Consistent marginals for the spin-2 XYZ chain with a field along x

Each site n ∈ ℤ has a spin Sₙ of length 2 (ħ = 1), and

H = Σₙ [−SˣₙSˣₙ₊₁ − 0.75 SʸₙSʸₙ₊₁ − 1.5 SᶻₙSᶻₙ₊₁ − 4 Sˣₙ].

Bound the ground-state energy per site, e, by requiring a cluster's density matrix to look translation invariant.

Gaps and percentages come from the printed, rounded numbers.

On S₁S₂S₃, sharing each term equally among its copies gives

K = −(1/2) (Sˣ₁Sˣ₂ + Sˣ₂Sˣ₃) − (3/8) (Sʸ₁Sʸ₂ + Sʸ₂Sʸ₃) − (3/4) (Sᶻ₁Sᶻ₂ + Sᶻ₂Sᶻ₃) − (4/3) (Sˣ₁ + Sˣ₂ + Sˣ₃),

whose translates add up to H. The lowest of the 125 levels of K is −12.0784. So e ≥ −12.0784 (bounds are verified and rounded outwards). Averaged over translations, the true state has the same reduced density matrix (marginal) on S₁S₂ and S₂S₃, and minimizing ⟨K⟩ under that condition raises the bound to −12.0667. To see what matters, each row below requires one more operator to have the same mean on all its copies in the cluster. Each was picked for its gain and simplicity, from up to 13 tried at that step.

operator | copies' means in the previous optimal density matrix | e ≥ | part of the full gain so far
(Sˣₙ)² | 3.955, 3.927, 3.955 | −12.0676 | 92%
(Sᶻₙ)² | 1.126, 1.094, 1.126 | −12.0669 | 98%

The multipliers of these conditions add terms that cancel between translates. Rounded, they give the certificate

K′ = −0.5 Sˣ₁Sˣ₂ − 0.5 Sˣ₂Sˣ₃ − 0.375 Sʸ₁Sʸ₂ − 0.375 Sʸ₂Sʸ₃ − 0.75 Sᶻ₁Sᶻ₂ − 0.75 Sᶻ₂Sᶻ₃ − 1.34 Sˣ₁ − 1.32 Sˣ₂ − 1.34 Sˣ₃ + 0.4 (Sˣ₁)² − 0.8 (Sˣ₂)² + 0.4 (Sˣ₃)² + 0.02 (Sᶻ₁)² − 0.04 (Sᶻ₂)² + 0.02 (Sᶻ₃)².

The lowest of the 125 levels of K′ is −12.06682. So e ≥ −12.0669. The full −12.0667 uses all the conditions, in a separate certificate.

Matrix-product states of bond dimension χ give e ≤ −12.048 (χ = 2 to 32). The best product state found has −12.0000, so the correlation energy is about 0.0480. The table's three lower bounds impose no condition, equal means for the terms of H, and equal marginals. The gap from the third to −12.048 is given relative to the correlation energy.

cluster | states | no condition | terms of H | marginals | gap | time
S₁S₂ | 25 | −12.112 | −12.112 | −12.112 | 133% | 0.3 s
S₁S₂S₃ | 125 | −12.0784 | −12.070 | −12.0667 | 39% | 0.2 s

Hence −12.0667 ≤ e ≤ −12.048. The lower bound comes from the marginals on S₁S₂S₃, by a separate certificate that is not printed. On S₁S₂S₃, operators outside H close 15% of the gap left at −12.070.

uncertified mean | optimum on 3 spins | trial state
SˣₙSˣₙ₊₁ | 3.936 | 3.962
SʸₙSʸₙ₊₁ | −0.152 | −0.118
SᶻₙSᶻₙ₊₁ | 0.211 | 0.145
Sˣₙ | 1.982 | 1.989
(Sˣₙ)² | 3.948 | 3.970
(Sᶻₙ)² | 1.106 | 1.072

The optimum has entropy under 0.01 bits on S₁S₂S₃ but 0.12 on S₁S₂, a drop that no translation-invariant state can have.

With coefficient g on O = Sˣₙ, equal marginals within S₁S₂S₃ and freshly optimized trial states with χ ≤ 16 give:

g | e ≥ | e ≤ | product state | gap | ⟨O⟩ at the optimum | in the trial state
−1 | −6.542 | −6.519 | −6.500 | 121% | 1.111 | 1.030
−2 | −8.158 | −8.095 | −8.000 | 66% | 1.882 | 1.941
−4 | −12.0667 | −12.048 | −12.0000 | 39% | 1.982 | 1.989
−6 | −16.0437 | −16.0344 | −16.0000 | 27% | 1.993 | 1.995
−8 | −20.0328 | −20.0270 | −20.0000 | 21% | 1.996 | 1.997